Exactly solvable pieces for the SU(3) Heisenberg model on the Kekulé honeycomb lattice, J = (1, 1/3)

SU(3) spins, each with three colours, sit on the infinite Kekulé honeycomb lattice. Its 2D cell has six sites (A1 to A6), and A6(0,−1) is A6 shifted by (0,−1) cells. Each cell's nine bonds form two symmetry classes:
class 1, J₁ = 1: A1–A2, A1–A4, A2–A3, A3–A6, A4–A5, A5–A6 (making hexagons)
class 2, J₂ = 1/3: A1–A6(0,−1), A2–A5(1,−1), A3–A4(1,0) (making dimers)
H = Σ J Pᵢⱼ counts each bond once, and Pᵢⱼ swaps two sites' colours. Bound the ground-state energy per site, e.

Decimal bounds are rounded outwards (lower ones down, upper ones up). Gaps and percentages come from the printed numbers.

Let pₖ be the mean of ⟨P⟩ over class k. The classes have 1 and 1/2 bonds per site, so e = p₁ + (1/6)p₂. An operator inequality on a small piece, averaged over its symmetry copies, constrains p₁ and p₂ in any state. Minimizing e under such constraints gives a lower bound. A piece's sites are numbered as listed. The sum C of all swaps within a set equals Σ (column − row) over the boxes of its Young diagram, which has at most three rows, and subsets' diagrams combine by the Littlewood–Richardson rule. Diagrams are given by row lengths, in the order of the C terms.

Single bonds allow −1 ≤ p₁, p₂ ≤ 1, so e ≥ −7/6, with the optimum p = (−1, −1).

Stars.
(a) On the three-arm star {A1, A2, A4, A6(0,−1)}, P₁₂+P₁₃+P₁₄ = C(1…4) − C(2…4) has minimum −2, at [2,1,1] [2,1] (C = −2, 0), and next −1, at [3,1] [3] (C = 2, 3). Its bonds 1–2, 1–3 (class 1) and 1–4 (class 2) give 2p₁ + p₂ ≥ −2, which the last optimum's −3 violates.
By p₁ ≥ −1 and (a), e = (2/3)p₁ + (1/6)(2p₁ + p₂) ≥ −2/3 − 1/3 = −1, now at p = (−1, 0).

Trial states give upper bounds.
A group of n sites, antisymmetrized in n colours, has P = −1 inside. Between groups of n and m sites with s colours in common, ⟨P⟩ = s/(nm).
Colour {A1, A2} with 1,2, {A3, A6} with 2,3 and {A4, A5} with 1,3, and repeat in every cell. Then p₁ = (3 × (−1) + 3 × 1/4)/6 = −3/8 and p₂ = 1/4, so e ≤ −1/3 < −0.3333.
Colour {A1, A2, A3} with 1,2,3 and {A4, A5, A6} with 1,2,3, and repeat in every cell. Then p₁ = (4 × (−1) + 2 × 1/3)/6 = −5/9 and p₂ = 1/3, so e ≤ −1/2 = −0.5.
Random colours have e = 7/18, and the second state gains 8/9 on that.

Each row keeps the pieces above it, except in the last column. Gaps run from the exact fractions above to the −1/2 of the second state, relative to that gain.
pieces added | inequalities kept for these pieces (the strongest for each left side) | e ≥ | gap | e ≥ from these and single bonds
single bonds | 4 | −1.1667 | 75% | −1.1667
stars | 3 | −1.0000 | 56% | −1.0000
Of the inequalities kept in all rows together, two aren't printed above, as no bound in the table needs them.

So −1.0000 ≤ e ≤ −0.5000. The second state leaves slack 4/9 in p₁ ≥ −1 and 11/9 in (a). Multiplied by 2/3 and 1/6, that is 59% and 41% of the gap of 1/2. With e ≤ −1/2, the inequalities above force p₁ ≤ −0.333. Separable pairs have p₁ ≥ 0, so there are entangled bonds in class 1.

Varying J₂ alone needs no new inequality. The bound is then a broken line:
J₂ | optimal p | e ≥
0 to 1 | (−1, 0) | −1
1 to 2 | (−1/2, −1) | −1/2 − (1/2)J₂